Classical Heisenberg spins on the close-packed bilayer, with J₁, J₁′ and J₃

The infinite close-packed bilayer consists of the integer points (x, y, z) with z = 0 or 1 and x − y ≡ z mod 3, with metric R² = x² + xy + y² + 2z². Each site has a classical unit vector S in three dimensions, and H = Σ J Sᵢ·Sⱼ, counting each pair once, with couplings labelled by symmetry class.

class | R² | example | pairs per site
1 | 3 | (0,0,0) to (1,1,0), Δz = 0 | 3
1′ | 3 | (0,0,0) to (1,0,1), Δz = ±1 | 3/2
3 | 9 | (0,0,0) to (3,0,0), Δz = 0 | 3

Bound the ground-state energy per site, E₀, for (J₁, J₁′, J₃) = (2, 2, 1), (12, −5, 4), (6, −1, −4) and (6, −5, 5).

Decimal bounds are rounded outwards (lower ones down, upper ones up). Gaps come from the printed bounds.

The Luttinger–Tisza method relaxes |S| = 1 on every site to ⟨|S|²⟩ = 1 on average. The energy is then a quadratic form in Fourier modes, so E₀ ≥ min λ(k), where λ is the lowest eigenvalue of Λ = ½ Σ J e^(ik·r), summed over the separations r from one sublattice to another. Here k·r = ux + vy, and the sublattices are those of (0,0,0) and (1,0,1). The nonzero upper entries are
Λ₁₁ = Λ₂₂ = J₁(cos(2u−v) + cos(u+v) + cos(u−2v)) + J₃(cos 3u + cos(3u−3v) + cos 3v)
Λ₁₂ = (1/2)J₁′(e^(iu) + e^(−iv) + e^(i(−u+v)))

Symmetric points of the zone, with some exact eigenvalues, are:
k₁ = (0°, 0°): (6J₁ − 3J₁′ + 6J₃)/2, (6J₁ + 3J₁′ + 6J₃)/2
k₂ = (120°, 0°): (6J₃ − 3J₁)/2 (×2)
k₃ = (120°, 60°): (−2J₁ − J₁′ − 2J₃)/2, (J₁′ − 2J₁ − 2J₃)/2

For (2, 2, 1), in terms of each class's mean C = ⟨Sᵢ·Sⱼ⟩, the energy per site is E = 6C₁ + 3C₁′ + 3C₃ ≥ −12. A squared sum of the spins a, b, c, … of a cluster is never negative, and averaging it over the cluster's symmetry images constrains these means. Brackets give the classes of its pairs. Elaborate squares can do better than simple ones, but are listed only where they match the best bound from λ.
On the centred triangle a (0,0,0), b (3,0,0), c (1,1,0), d (0,3,0) [ac, bc, cd in class 1; ab, ad, bd in 3], ⟨|a + b + c + d|²⟩ = 4 + 6C₁ + 6C₃, so L₁ = 2 + 3C₁ + 3C₃ ≥ 0.
On the regular tetrahedron a (2,−1,0), b (0,0,0), c (1,1,0), d (1,0,1) [ab, ac, bc in 1; ad, bd, cd in 1′], ⟨|a + b + c + d|²⟩ = 4 + 6C₁ + 6C₁′, so L₂ = 2 + 3C₁ + 3C₁′ ≥ 0. So E + 4 = L₁ + L₂ ≥ 0.
In floating point, λ = 6, 0, −4 at the symmetric points. The least found is −4, at k₃.
Collinear spins at azimuth k·r + φ on the site at r (one φ for each sublattice), with k = (180°, 0°), φ = (0°, 0°), all at polar angle 90° (as whenever none is given), have C = (−1/3, −1/3, −1/3) and E = −4. So E₀ = −4. Relative to the size of the upper bound, the gaps were 200% (bonds) and 0 (squares). The lower bound used only ⟨|S|²⟩ = 1, so it holds for every mode. The uniform mode has eigenvalue 12, so at magnetization M, E ≥ −4 + 16M², and a field h ≥ 32, which adds −hM, saturates the spins.

For (12, −5, 4), E = 36C₁ − (15/2)C₁′ + 12C₃ ≥ −111/2.
On the sites of L₂, ⟨|a + b + c − d|²⟩ = 4 + 6C₁ − 6C₁′, so L₃ = 2 + 3C₁ − 3C₁′ ≥ 0.
On the rhombus a (2,−1,0), b (0,0,0), c (3,0,0), d (1,1,0) [ab, ac, ad, bd, cd in 1; bc in 3], ⟨|a + b + c + d|²⟩ = 4 + 10C₁ + 2C₃, so L₄ = 2 + 5C₁ + C₃ ≥ 0. So E + 37/2 = (21/8)L₁ + (5/2)L₃ + (33/8)L₄ ≥ 0.
Here λ = 81/2, −6, −37/2 at the symmetric points. The least found is −37/2, at k₃.
Collinear spins with k = (−60°, 60°), φ = (0°, 60°) have C = (−1/3, 1/3, −1/3) and E = −37/2. So E₀ = −37/2. The gaps were 200% (bonds) and 0 (squares).

For (6, −1, −4), E = 18C₁ − (3/2)C₁′ − 12C₃ ≥ −63/2.
On (0,0,0), (1,1,0), (−1,2,0) [all pairs in class 1], ⟨|a + b + c|²⟩ = 3 + 6C₁, so L₅ = 1 + 2C₁ ≥ 0. So E + 85/4 = (1/2)L₃ + (33/4)L₅ + 12(1 − C₃) ≥ 0.
Here λ = 9/2, −21, −5/2 at the symmetric points. The least found is −21.0042, at k = (119.4°, 0°). A grid of N steps along each reciprocal period misses at most B(2π/N)²/8, where B sums bounds on Λ's second derivatives in those phases. With B = 218/3, the grids N = 8, 64, 8192 (refined only where needed, in interval arithmetic) have the least λ = −18.3492, −20.9803, −21.00419, and so prove E₀ ≥ −24.0, −21.068, −21.0042.
Coplanar spins with k = (119.4°, 0°), φ = (0°, 0°) have C = (−0.499945, 0.006064, 0.999671) and E ≤ −21.0041. So −21.0042 ≤ E₀ ≤ −21.0041. The gaps were 50% (bonds), 1.2% (squares) and 0.00048% (Luttinger–Tisza, all from the grid and rounding).

For (6, −5, 5), E = 18C₁ − (15/2)C₁′ + 15C₃ ≥ −81/2.
On (0,0,0), (3,0,0), (0,3,0) [all pairs in class 3], ⟨|a + b + c|²⟩ = 3 + 6C₃, so L₆ = 1 + 2C₃ ≥ 0. So E + 57/4 = (7/2)L₁ + (5/2)L₃ + (9/4)L₆ ≥ 0.
Here λ = 51/2, 6, −27/2 at the symmetric points. The least found is −13.6590, at k = (51°, −51°). With B = 262/3, the grids N = 8, 64, 8192 have the least λ = −27/2, −13.6579, −13.6590, and so prove E₀ ≥ −20.3, −13.77, −13.6591.
Coplanar spins with k = (51°, −51°), φ = (0°, −28.8°) have C = (−0.26067, 0.39944, −0.39808) and E ≤ −13.6590. So −13.6591 ≤ E₀ ≤ −13.6590. The gaps were 197% (bonds), 4.3% (squares) and 0.00073% (Luttinger–Tisza, all from the grid and rounding).